Three lower bounds compared for a quadratic-plus-quartic potential on the line

(a) A particle on the line has H = −d²/dx² + V with V = x⁴/2 + x²/4 (ħ²/2m = 1). E₀ is its lowest energy. Bound E₀ by a solvable potential, by a factorization and by Temple's inequality.
(b) As in (a), with V = x⁴/2 + x².

Bounds are rounded outwards (lower ones down, upper ones up), and energy variances are rounded up. Gaps, percentages and ratios of misses come from the rounded numbers as printed.

(a) The ground state has no node, so work among even states. By symmetry all formulas are written for x > 0.

The harmonic potential V₀ = x² has levels eₙ = 4n + 1. Since
  V − V₀ + 9/32 = x⁴/2 − 3x²/4 + 9/32 = (1/2)(x² − 3/4)² ≥ 0
min–max gives E₀ ≥ 1 − 9/32 = 23/32.

For real W(x), integrating ‖ψ′ + Wψ‖² by parts gives H = A†A + U, with A = d/dx + W and U = V + W′ − W² (W(0) = 0 leaves no boundary term). As A†A ≥ 0, E₀ ≥ inf U, and a number lies under U if the difference can be written with no negative term. With W = bx² + ax, U = (1/2 − b²)x⁴ − 2abx³ + (1/4 − a²)x² + 2bx + a, and inf U is largest near a = 0.870 and b = 0.222. For W = 7x²/32 + 7x/8,
  W′ = 7x/16 + 7/8 and W² = 49x⁴/1024 + 49x³/128 + 49x²/64
  U = 463x⁴/1024 − 49x³/128 − 33x²/64 + 7x/16 + 7/8
  U − 435/512 = (x − 1)²(463x²/1024 + 267x/512 + 9/1024) + (17/256)(x − 1/2)² ≥ 0
so E₀ ≥ 435/512 > 0.849.

Let E₁ be the next level in this sector. The harmonic potential V₀ = 9x²/4 has levels eₙ = (3/2)(4n + 1). Since
  V − V₀ + 2 = x⁴/2 − 2x² + 2 = (1/2)(x² − 2)² ≥ 0
min–max gives E₁ ≥ 15/2 − 2 = 11/2. If E₁ ≥ ρ, then (H − E₀)(H − ρ) ≥ 0, so a state of mean energy η < ρ and variance σ² gives Temple's bounds η − σ²/(ρ − η) ≤ E₀ ≤ η.

For ψ = φ = e^(−5x²/8), (H − 5/4)ψ = (x⁴/2 − 21x²/16)φ. Averaging over the normalized φ², ⟨xⁿ⁺²⟩/⟨xⁿ⟩ = 2(n + 1)/5, so ⟨x²⟩ = 2/5, ⟨x⁴⟩ = 12/25, ⟨x⁶⟩ = 24/25 and ⟨x⁸⟩ = 336/125. Then
  (ψ, (H − 5/4)ψ) = ⟨x⁴/2 − 21x²/16⟩ = 6/25 − 21/40 = −57/200
  ‖(H − 5/4)ψ‖² = ⟨x⁸/4 − 21x⁶/16 + 441x⁴/256⟩ = 84/125 − 63/50 + 1323/1600 = 1911/8000
so η = 5/4 − 57/200 = 193/200 and σ² = 1911/8000 − (57/200)² < 0.158. Thus E₀ ≥ 193/200 − 0.158/(11/2 − 193/200) > 0.930.

So 0.930 ≤ E₀ ≤ 0.965, a gap of 3.7% of the zero-point energy. Numerically (uncertified) E₀ ≈ 0.9516. On the same scale the lower bounds 0.718, 0.849 and 0.930 miss it by 25%, 11% and 2.3%, and the upper by 1.4%. Here Temple's inequality comes 0.1026/0.0216 ≈ 4.8 times closer than the factorization.

(b) The harmonic potential V₀ = 25x²/16 has levels eₙ = (5/4)(4n + 1). Since
  V − V₀ + 1/6 = x⁴/2 − 9x²/16 + 1/6 = (1/2)(x² − 9/16)² + 13/1536 ≥ 0
min–max gives E₀ ≥ 5/4 − 1/6 = 13/12.

With W = bx² + ax, U = (1/2 − b²)x⁴ − 2abx³ + (1 − a²)x² + 2bx + a, and inf U is largest near a = 1.18 and b = 0.164. For W = x²/8 + 19x/16,
  W′ = x/4 + 19/16 and W² = x⁴/64 + 19x³/64 + 361x²/256
  U = 31x⁴/64 − 19x³/64 − 105x²/256 + x/4 + 19/16
  U − 7/6 = (x − 4/5)²(31x²/64 + 725x/1536 + 25/768) + 47x³/7680 + x²/400 ≥ 0
so E₀ ≥ 7/6 > 1.16666.

The harmonic potential V₀ = 9x²/4 has levels eₙ = (3/2)(4n + 1). Since
  V − V₀ + 4/5 = x⁴/2 − 5x²/4 + 4/5 = (1/2)(x² − 5/4)² + 3/160 ≥ 0
min–max gives E₁ ≥ 15/2 − 4/5 = 67/10.

For ψ = (1 + 2x²/5)φ with φ = e^(−x²), (H − 1)ψ = (x⁶/5 − 7x⁴/10 + 3x²/5 + 1/5)φ. Averaging over the normalized φ², ⟨xⁿ⁺²⟩/⟨xⁿ⟩ = (n + 1)/4, so ⟨x²⟩ = 1/4, ⟨x⁴⟩ = 3/16, ⟨x⁶⟩ = 15/64, ⟨x⁸⟩ = 105/256, ⟨x¹⁰⟩ = 945/1024 and ⟨x¹²⟩ = 10395/4096. Then
  ‖ψ‖² = ⟨4x⁴/25 + 4x²/5 + 1⟩ = 3/100 + 1/5 + 1 = 123/100
  (ψ, (H − 1)ψ) = ⟨2x⁸/25 − 2x⁶/25 − 23x⁴/50 + 17x²/25 + 1/5⟩ = 21/640 − 3/160 − 69/800 + 17/100 + 1/5 = 953/3200
  ‖(H − 1)ψ‖² = ⟨x¹²/25 − 7x¹⁰/25 + 73x⁸/100 − 19x⁶/25 + 2x⁴/25 + 6x²/25 + 1/25⟩ = 2079/20480 − 1323/5120 + 1533/5120 − 57/320 + 3/200 + 3/50 + 1/25 = 8131/102400
so η = 1 + (953/3200)/(123/100) = 4889/3936 and σ² = (8131/102400)/(123/100) − (953/3936)² = 359/60516. Thus E₀ ≥ 4889/3936 − (359/60516)/(67/10 − 4889/3936) > 1.24103.

So 1.24103 ≤ E₀ ≤ 1.24213, a gap of 0.089% of the zero-point energy. Numerically (uncertified) E₀ ≈ 1.241854. On the same scale the lower bounds 1.08333, 1.16666 and 1.24103 miss it by 13%, 6.1% and 0.066%, and the upper by 0.022%. Here Temple's inequality comes 0.075194/0.000824 ≈ 91 times closer than the factorization.